A two-electron ZnSe quantum dot in a magnetic field

Two electrons move in a continuous plane with ħω₀ = 2 meV of parabolic confinement and a perpendicular field of 3 T. ZnSe is modelled by one band with m* = 0.16, dielectric constant 9 and |g*| = 1.1, taking 1 hartree = 27211.4 meV and μ_B = 0.057884 meV/T as exact. Is the ground state a singlet or a triplet?

Bounds on ε, on energies and on the fields at which levels change order are rounded outwards (lower ones down, upper ones up). Percentages come from the printed bounds.

In meV, ½ħω_c = 0.057884 × 3/0.16 = 1.0853, ħω = √(2² + 1.0853²) = 2.2755, and the effective hartree is 27211.4 × 0.16/9² = 53.751. So the relative motion is p² + r²/4 + λ/r with λ = √(53.751/2.2755) = 4.8602. If λ/r raises its lowest level of angular momentum m by ε, the energy is 2.2755(2 + m + ε) − 1.0853m, less 1.1 × 0.057884 × 3 = 0.1910 for the triplets of odd m. Only m ≥ 0 can win.

In the free state, Bazley gives ε ≥ min(λ/⟨r⟩, 2), and first order ε ≤ λ⟨r⟩/(2m + 1). The tangent 1/r ≥ 3/2a − r²/2a³ leaves an oscillator.
m | ⟨r⟩ | Bazley | a | tangent | first order
0 | √(π/2) | 2.000 | 2.3 | 3.1697 + 1(√0.2011 − 1), so 2.618 | 6.092
1 | (3/2)√(π/2) | 2.000 | 2.5 | 2.9161 + 2(√0.3779 − 1), so 2.145 | 3.046
2 | (15/8)√(π/2) | 2.000 | 2.8 | 2.6037 + 3(√0.5572 − 1), so 1.843 | 2.285

Now let f be that state times n powers of r. Rayleigh–Ritz gives upper bounds, and the inner projection λ/r ≥ λ|g⟩⟨g|r|g⟩⁻¹⟨g|, on the functions g = (free Hamiltonian − energy)f, gives lower ones.
m | at λ = 0 | simple bounds | n = 8
0 | 4.551 | [10.508, 18.414] | [11.98402, 11.98403]
1 | 5.550 | [10.431, 12.482] | [11.24984, 11.24985]
2 | 6.931 | [11.482, 12.131] | [11.63269, 11.63270]
The tangent at a = 3.1 puts m = 3 above 11.650 even with the Zeeman term, and rises by about 0.78 for each further m. So the ground state is the m = 1 triplet, with the m = 2 singlet 0.38284 to 0.38286 meV higher. Of the listed m, the simple bounds would leave m = 0, 1 and 2 open.

The first five m have these energies at other fields, where a higher m may lie lower.
B (T) | ħω | λ | m = 0 | m = 1 | m = 2 | m = 3 | m = 4
0 | √(4 + 0²) = 2.000 | 5.184 | [10.835, 10.836] | [11.291, 11.292] | [12.382, 12.383] | [13.798, 13.799] | [15.391, 15.392]
0.75 | √(4 + 0.2713²) = 2.018 | 5.161 | [10.912, 10.913] | [11.054, 11.055] | [11.934, 11.935] | [13.047, 13.048] | [14.432, 14.433]
1.5 | √(4 + 0.5427²) = 2.072 | 5.093 | [11.139, 11.140] | [10.979, 10.980] | [11.671, 11.672] | [12.509, 12.510] | [13.718, 13.719]
4.5 | √(4 + 1.628²) = 2.579 | 4.565 | [13.219, 13.220] | [11.945, 11.946] | [12.090, 12.091] | [12.069, 12.070] | [12.832, 12.833]
6 | √(4 + 2.171²) = 2.952 | 4.267 | [14.701, 14.702] | [12.916, 12.917] | [12.877, 12.878] | [12.529, 12.530] | [13.179, 13.180]
9 | √(4 + 3.256²) = 3.821 | 3.751 | [18.037, 18.038] | [15.292, 15.293] | [14.991, 14.992] | [14.107, 14.108] | [14.648, 14.649]

These selected pairs of levels provably change order:
m | n | between (T) | width/upper end | time
0 and 1 | 2 | not resolved | – | –
0 and 1 | 3 | 1.044 and 1.127 | 7.4% | 0.24 s
0 and 1 | 4 | 1.09986 and 1.10013 | 0.025% | 0.22 s
0 and 1 | 6 | 1.09997 and 1.09998 | 0.00091% | 0.19 s
1 and 3 | 8 | 4.83638 and 4.83640 | 0.00041% | 0.24 s
1 and 2 | 8 | 5.64784 and 5.64785 | 0.00018% | 0.32 s